Quantum bond vibrations in a C₁₄H₁₂²⁻ skeleton with one six-membered ring and one eight-membered ring

In a Su–Schrieffer–Heeger model without Coulomb terms, 16 π electrons in all, each of spin ½, move on 14 carbon atoms, bonded along 1–2–3–4–5–6–7–8–9–10–11–12–13–14–3, 6–11. The one-electron matrix h has −t on each of the 15 bonds, and each t is the coordinate of its own untruncated oscillator, with the potential (t − 1)²/κ and the quantum ω. In units of an unstrained bond's hopping, κ = 0.5 and ω = 0.2. Enclose the ground energy E, counted from the free oscillators' zero-point energy.

Bounds are rounded outwards (lower ones down, upper ones up), and both terms of a bond's energy are rounded so as to lower it. The tables' gaps come from the printed numbers.

At t = 1, det(x + h) = (x − 1)(x + 1)(x¹² − 14x¹⁰ + 72x⁸ − 168x⁶ + 175x⁴ − 63x² + 1). The occupied Hückel levels are −2.302, −1.955, −1.533, −1.348, −1.000, −0.834, −0.129, 0.129, which before rounding give −17.943. A Lewis structure that doubles 1–2, 3–14, 4–5, 6–11, 7–8, 9–10, at t = 1.5, gives E ≤ −6·2.5 = −15.

At any geometry the electrons' energy is at least −tr|X| + 2μ, with X = h − μ, and tr|X| ≤ tr(A + XA⁻¹X)/2 for every matrix A > 0. That is quadratic in the t's, so H lies above a set of softened harmonic oscillators. For μ = 0 and a diagonal A, each atom adds −A/2. A bond gains −ct², with c the mean of 1/A on its two atoms, and its ground energy is −c/(1 − κc) + (ω/2)(√(1 − κc) − 1).
A = 2, as in McClelland's bound, gives E ≥ −14·1 − 15(0.6667 + 0.0134) = −24.2015. Better, take A = 1.4 on the one atom with one bond, 1.9 on the ten atoms with two bonds and 2.3 on the three atoms with three bonds:
one bond of type 1–2: c = 165/266, 1 − κc = 367/532, energy −0.8992 − 0.017
six bonds of type 2–2: c = 10/19, 1 − κc = 14/19, energy −0.7143 − 0.0142
seven bonds of type 2–3: c = 210/437, 1 − κc = 332/437, energy −0.6326 − 0.0129
one bond of type 3–3: c = 10/23, 1 − κc = 18/23, energy −0.5556 − 0.0116
So E ≥ −(1·1.4 + 10·1.9 + 3·2.3)/2 − 1·0.9162 − 6·0.7285 − 7·0.6455 − 1·0.5672 = −24.0229.

From above, relaxing the bonds to t = 1 + κp, with p the bond order, moves the levels to −2.95, −2.51, −2.01, −1.76, −1.35, −1.15, −0.15, 0.15, at an elastic cost of 2.773. From the unrounded levels, that determinant gives E ≤ −20.708, and mixing in states with one phonon and one electron–hole pair gives E ≤ −20.786 (20 ms). The unrounded levels' HOMO–LUMO gap goes from 0.705 to 1.004. The tables give upper minus lower bound relative to the upper bound's gain over Hückel, here 2.843. The choice A = |X|, with μ at the Fermi level, makes the inequality exact at one geometry. At the relaxed one its diagonal is 1.37, 1.80, 2.02, 1.70, 1.70, 2.03, 1.73, 1.77, 1.77, 1.73, 2.04, 1.67, 1.76, 1.69. The first two rows are worked above, and each later bound is a separate certificate with a full matrix A.
A | E ≥ | gap
a number | −24.2015 | 120%
by number of bonds | −24.0229 | 114%
|X| with every t ≈ 1.30 | −21.134 | 12%
|X| at the relaxed geometry | −21.059 | 9.6%
optimized (20 ms) | −21.048 | 9.2%

At the relaxed geometry the comparison potential touches the true one and is convex, so for classical nuclei that geometry is the global minimum (to 10⁻⁶ in energy). The optimized A leaves frequencies of 0.69, 0.70, 0.72, 0.72, 0.74, 0.75, 0.78, 0.78, 0.79, 0.80, 0.82, 0.84, 0.85, 0.86, 0.87 times ω. Against the determinant it loses 0.340, 3.0% of that in the potential's minimum and 97.0% in zero-point energy, while the phonon admixture gains 0.078. Uncertified:
bonds | Hückel p | relaxed t | mean t in the lower bound
1–2 | 0.85 | 1.44 | 1.43
2–3 | 0.48 | 1.22 | 1.22
3–4 | 0.56 | 1.29 | 1.28
3–14 | 0.49 | 1.24 | 1.25
4–5 | 0.65 | 1.33 | 1.33
5–6 | 0.53 | 1.26 | 1.26
6–7 | 0.58 | 1.29 | 1.28
6–11 | 0.45 | 1.22 | 1.22
7–8 | 0.69 | 1.35 | 1.34
8–9 | 0.60 | 1.29 | 1.29
9–10 | 0.70 | 1.36 | 1.35
10–11 | 0.57 | 1.28 | 1.28
11–12 | 0.55 | 1.28 | 1.27
12–13 | 0.59 | 1.29 | 1.29
13–14 | 0.67 | 1.34 | 1.33

one change | range of relaxed t | E ≥, relaxed A | E ≥, optimized A | E ≤ | gap
ω = 0.03 | as above | −20.761 | −20.761 | −20.721 | 1.4%
ω = 0.3 | as above | −21.235 | −21.210 | −20.819 | 14%
ω = 0.5 | as above | −21.586 | −21.523 | −20.878 | 22%
ω = 1 | as above | −22.462 | −22.254 | −20.990 | 41%
κ = 0.1 | 1.05 to 1.09 | −18.575 | −18.574 | −18.514 | 11%
κ = 0.2 | 1.09 to 1.17 | −19.201 | −19.198 | −19.084 | 10%
κ = 0.3 | 1.13 to 1.26 | −19.823 | −19.818 | −19.652 | 9.7%
κ = 1.2 | 1.47 to 2.09 | −25.356 | −25.294 | −24.744 | 8.1%
κ = 1.5 | 1.56 to 2.37 | unstable | −27.107 | −26.439 | 7.9%